Is there a gap in a weighted Motzkin chain?

Each site of an infinite chain has the states |0⟩, |u⟩, |d⟩, and H = Σhᵢ, where hᵢ acts on 2 consecutive sites as P₁ + P₂ + P₃ + P₄, with orthogonal projectors on
P₁: |0u⟩ − 2|u0⟩
P₂: |d0⟩ − 3|0d⟩
P₃: |00⟩ − |ud⟩
P₄: |du⟩
Bound Δ, the infimum of the positive spectrum over all finite defects and domain walls between zero-energy states.

All bounds are rounded outwards (lower ones down, upper ones up). The percentage width comes from the printed bounds, as does the percentage after “at least”, which is rounded down.

The moves conserve the count N(u) − N(d). Up to period 3, the repeating patterns on which no term acts are u and d.

Upper bounds. H maps a finite defect in such patterns only to other shapes and positions of it, and any positive level among these is at least Δ (z is the Bloch phase per step, tried at ±1). A search of hundreds of defects for low levels gave these examples:
- …ddd uuu… cannot move. On it H = 1.
- …ddd 0 ddd… only hops, in steps of 1. On it 10H = 10 − 3z − 3z⁻¹. At z = 1 this is 2/5.
- …uuu 0 uuu… only hops, in steps of 1. On it 5H = 5 − 2z − 2z⁻¹. At z = 1 this is 1/5.
- …ddd 0 uuu… reaches more than 1000 shapes. Keeping 3, 10, 40, 200, 1000 of them, always adding the narrowest neighbour (widths up to 2, 6, 21, 101, 501), and minimizing ⟨H²⟩/⟨H⟩, which ignores zero modes, gives Δ ≤ 0.219, 0.1584, 0.1584, 0.1584, 0.1584.

On 3 sites, h₁+h₂ splits the strings on which it acts into connected classes:
000 0ud u0d ud0: [[10,−5,0,−5], [−5,7,−4,0], [0,−4,17,−3], [−5,0,−3,6]]/10, characteristic polynomial 200x⁴ − 800x³ + 976x² − 352x + 1, eigenvalues 0.00286, 0.645, 1.35, 2.00
00u 0u0 u00 uud udu: [[7,−4,0,0,−5], [−4,10,−4,0,0], [0,−4,13,−5,0], [0,0,−5,5,0], [−5,0,0,0,15]]/10, characteristic polynomial (x − 1)(25x⁴ − 100x³ + 121x² − 42x + 4), eigenvalues 0.159, 0.328, 1, 1.67, …
00d 0d0 udd d00 dud: [[14,−3,−5,0,0], [−3,10,0,−3,0], [−5,0,5,0,0], [0,−3,0,6,−5], [0,0,0,−5,15]]/10, characteristic polynomial (x − 1)(400x⁴ − 1600x³ + 1964x² − 728x + 81), eigenvalues 0.218, 0.309, 1, 1.69, …
0uu u0u uu0: [[1,−2,0], [−2,5,−2], [0,−2,4]]/5, eigenvalues 0, 3/5, 7/5
0du d0u du0: [[19,−3,0], [−3,3,−4], [0,−4,18]]/10, characteristic polynomial (x − 2)(25x² − 50x + 7), eigenvalues (5 − 3√2)/5, (5 + 3√2)/5, 2
0dd d0d dd0: [[9,−3,0], [−3,10,−3], [0,−3,1]]/10, eigenvalues 0, 7/10, 13/10
duu (and 1 more with this spectrum): 1

Lower bounds. Let εₘ be the least nonzero level of m consecutive terms with open ends. Terms more than 1 apart commute, so their products are ≥ 0, and ‖h‖ ≤ 1. Squaring the block and adding its translates, as Knabe did, then gives Δ ≥ (mεₘ − 1)/(m − 1), which no length below makes positive. Gosset and Mozgunov's weights j(m + 1 − j) on the terms give (28/27)(ε₆ − 3/28) at m = 6. More flexibly, a semidefinite program makes Σᵢⱼhᵢhⱼ/(m − |i − j|) − γΣhᵢ/m + Y⊗1 − 1⊗Y ≥ 0 on the block, where Y acts on the excited states of m − 1 terms, within each class of strings that they connect. Over all translates Y cancels and only distant products are missing, so H² ≥ γH and Δ ≥ γ.
m | largest matrix | εₘ ≥ | in the class of | Gosset–Mozgunov | unknowns in Y | γ | seconds
2 | 5 | 0.00286 | 000 | none | 4 | fails (≈ −0.75) | 0.03
3 | 12 | 0.0980 | 0000 | none | 54 | 0.0341 | 0.1
4 | 30 | 0.1527 | 0dddu | none | 371 | 0.1512 | 0.3
5 | 76 | 0.1527 | 0ddddu | 0.0107 | 2625 | 0.1569 | 7
6 | 196 | 0.1527 | 0dddddu | 0.0472 | – | not run | 0.2

What mattered at m = 4. Each version of that inequality is limited by a worst block state (uncertified), whose products at distance 0, 1, … add up to about the best γ, in units of its energy. With Y = 0 it has ≈0, <1, 51, 49% of its energy on successive terms, whereas Y forces equal shares.
version | % of its energy in the leading parts of h | products by distance | γ
Y = 0 | P₄: 53, P₁: 32, P₂: 15 | 1.000, −1.136, 0.011, 0.0002 | none
no products beyond distance 1 | P₄: 46, P₃: 41, P₁: 8, P₂: 5 | 1.000, −1.174 | none
full | P₄: 50, P₁: 36, P₂: 14 | 1.000, −0.886, 0.037, 0.001 | 0.1512

So 0.1569 ≤ Δ ≤ 0.1584, a width of 0.95% of the upper bound. The level ε₆ ≤ 0.1528, with ≈0, ≈0, ≈0, <1, 51, 49% of its energy on successive terms, lies at least 2.6% below Δ: the ends put it inside the bulk gap.